Consistent marginals for the spin-(1, ½) XYZ chain

Each cell n ∈ ℤ has spins aₙ and bₙ of lengths 1 and ½ (ħ = 1), and

H = Σₙ [aˣₙbˣₙ + bˣₙaˣₙ₊₁ + 0.25 (aʸₙbʸₙ + bʸₙaʸₙ₊₁) + 0.8 (aᶻₙbᶻₙ + bᶻₙaᶻₙ₊₁)].

Bound the ground-state energy per cell, e, by requiring a cluster's density matrix to look translation invariant.

Gaps and percentages come from the printed, rounded numbers, unless stated otherwise.

On the consecutive sites a₁, b₁, a₂, b₂, a₃ (written a₁…a₃), sharing each term equally among its copies gives

K = (1/2) (aˣ₁bˣ₁ + aˣ₂bˣ₂ + bˣ₁aˣ₂ + bˣ₂aˣ₃) + (1/8) (aʸ₁bʸ₁ + aʸ₂bʸ₂ + bʸ₁aʸ₂ + bʸ₂aʸ₃) + (2/5) (aᶻ₁bᶻ₁ + aᶻ₂bᶻ₂ + bᶻ₁aᶻ₂ + bᶻ₂aᶻ₃),

whose translates add up to H. The sectors of K begin at −1.1680 for even parity of the number of steps down from all spins up and −1.158 for odd. So e ≥ −1.1680 (bounds are verified and rounded outwards). Averaged over translations, the true state has the same reduced density matrix (marginal) on a₁b₁a₂ and a₂b₂a₃, and minimizing ⟨K⟩ under that condition raises the bound to −1.1576. To see what matters, each row below requires one more operator to have the same mean on all its copies in the cluster. Each was picked for its gain and simplicity, from up to 13 tried at that step.

operator | copies' means in the previous optimal density matrix | e ≥ | part of the full gain so far | lost if only this row is dropped (from unrounded values)
aˣₙbˣₙ | −0.410, −0.386 | −1.1667 | 13% | 0.4%
bˣₙaˣₙ₊₁ | −0.380, −0.417 | −1.1631 | 47% | 17%
(aᶻₙ)² | 0.688, 0.621, 0.688 | −1.1610 | 67% | 2%
aˣₙbˣₙ(aˣₙ₊₁)² | −0.394, −0.404 | −1.1598 | 79% | 1%
aᶻₙbᶻₙ(aᶻₙ₊₁)² | −0.165, −0.154 | −1.1595 | 82% | 5%
(aˣₙ)² | 0.904, 0.886, 0.892 | −1.1588 | 88% | 8%
(aˣₙ)²bᶻₙaᶻₙ₊₁ | −0.154, −0.156 | −1.1584 | 92% | 4%

The multipliers of these conditions add terms that cancel between translates. Rounded, they give the certificate

K′ = 0.65 aˣ₁bˣ₁ + 0.35 aˣ₂bˣ₂ + 0.7 bˣ₁aˣ₂ + 0.3 bˣ₂aˣ₃ + 0.125 aʸ₁bʸ₁ + 0.125 aʸ₂bʸ₂ + 0.125 bʸ₁aʸ₂ + 0.125 bʸ₂aʸ₃ + 0.4 aᶻ₁bᶻ₁ + 0.4 aᶻ₂bᶻ₂ + 0.4 bᶻ₁aᶻ₂ + 0.4 bᶻ₂aᶻ₃ − 0.05 (aᶻ₁)² + 0.05 (aᶻ₂)² + 0.15 aˣ₁bˣ₁(aˣ₂)² − 0.15 aˣ₂bˣ₂(aˣ₃)² − 0.1 aᶻ₁bᶻ₁(aᶻ₂)² + 0.1 aᶻ₂bᶻ₂(aᶻ₃)² + 0.3 (aˣ₁)² − 0.3 (aˣ₂)² + 0.3 (aˣ₁)²bᶻ₁aᶻ₂ − 0.3 (aˣ₂)²bᶻ₂aᶻ₃.

The sectors of K′ begin at −1.15873 for even parity and −1.147 for odd. So e ≥ −1.1588. The last row's −1.1584 uses the multipliers before rounding, and the full −1.1576 uses all the conditions, in separate certificates.

Matrix-product states of bond dimension χ give e ≤ −1.1413 (χ = 2), −1.1434 (χ = 4) and −1.1435 (χ = 8 to 32). The best product state found has −1.0000, so the correlation energy is about 0.1435. The table's three lower bounds impose no condition, equal means for the terms of H, and equal marginals. The gap from the third to −1.1435 is given relative to the correlation energy.

best cluster tried of each length | states | no condition | terms of H | marginals | gap | time
a₁b₁a₂ | 18 | −1.187 | −1.187 | −1.187 | 30% | 0.02 s
a₁…b₂ | 36 | −1.218 | −1.183 | −1.182 | 27% | 0.04 s
a₁…a₃ | 108 | −1.1680 | −1.161 | −1.1576 | 9.8% | 0.09 s
a₁…b₃ | 216 | −1.183 | −1.1527 | −1.1494 | 4.1% | 0.4 s
b₁…b₄ | 432 | −1.206 | −1.1514 | −1.1484 | 3.4% | 3 s

Hence −1.1484 ≤ e ≤ −1.1435. The lower bound comes from the marginals on b₁…b₄, by a separate certificate that is not printed. On b₁…b₄, operators outside H close 38% of the gap left at −1.1514.

uncertified mean (a selection) | optimum on 5 spins | on 7 | trial state
aˣₙbˣₙ | −0.390 | −0.403 | −0.421
bˣₙaˣₙ₊₁ | −0.390 | −0.403 | −0.421
aʸₙbʸₙ | −0.121 | −0.119 | −0.119
bʸₙaʸₙ₊₁ | −0.121 | −0.119 | −0.119
aᶻₙbᶻₙ | −0.198 | −0.177 | −0.152
bᶻₙaᶻₙ₊₁ | −0.198 | −0.177 | −0.152
(aᶻₙ)² | 0.661 | 0.628 | 0.586
aˣₙbˣₙ(aˣₙ₊₁)² | −0.383 | −0.398 | −0.419

The optimum has entropy under 0.01 bits on a₁…a₃ but 1.50 on a₁b₁a₂, a drop that no translation-invariant state can have. On b₁…b₄ the drop is 0.83 bits.

With coefficient g on O = aᶻₙbᶻₙ + bᶻₙaᶻₙ₊₁, equal marginals within a₁…b₃ and freshly optimized trial states with χ ≤ 16 give:

g | e ≥ | e ≤ | product state | gap | ⟨O⟩ at the optimum | in the trial state
0.4 | −1.052774 | −1.052719 | −1.000000 | 0.10% | −0.165 | −0.164
0.8 | −1.1494 | −1.1435 | −1.0000 | 4.1% | −0.357 | −0.304
1.2 | −1.3821 | −1.3728 | −1.2000 | 5.4% | −0.783 | −0.832
1.6 | −1.7273 | −1.7257 | −1.6000 | 1.3% | −0.910 | −0.916
2.4 | −2.48254 | −2.48242 | −2.40000 | 0.15% | −0.964 | −0.965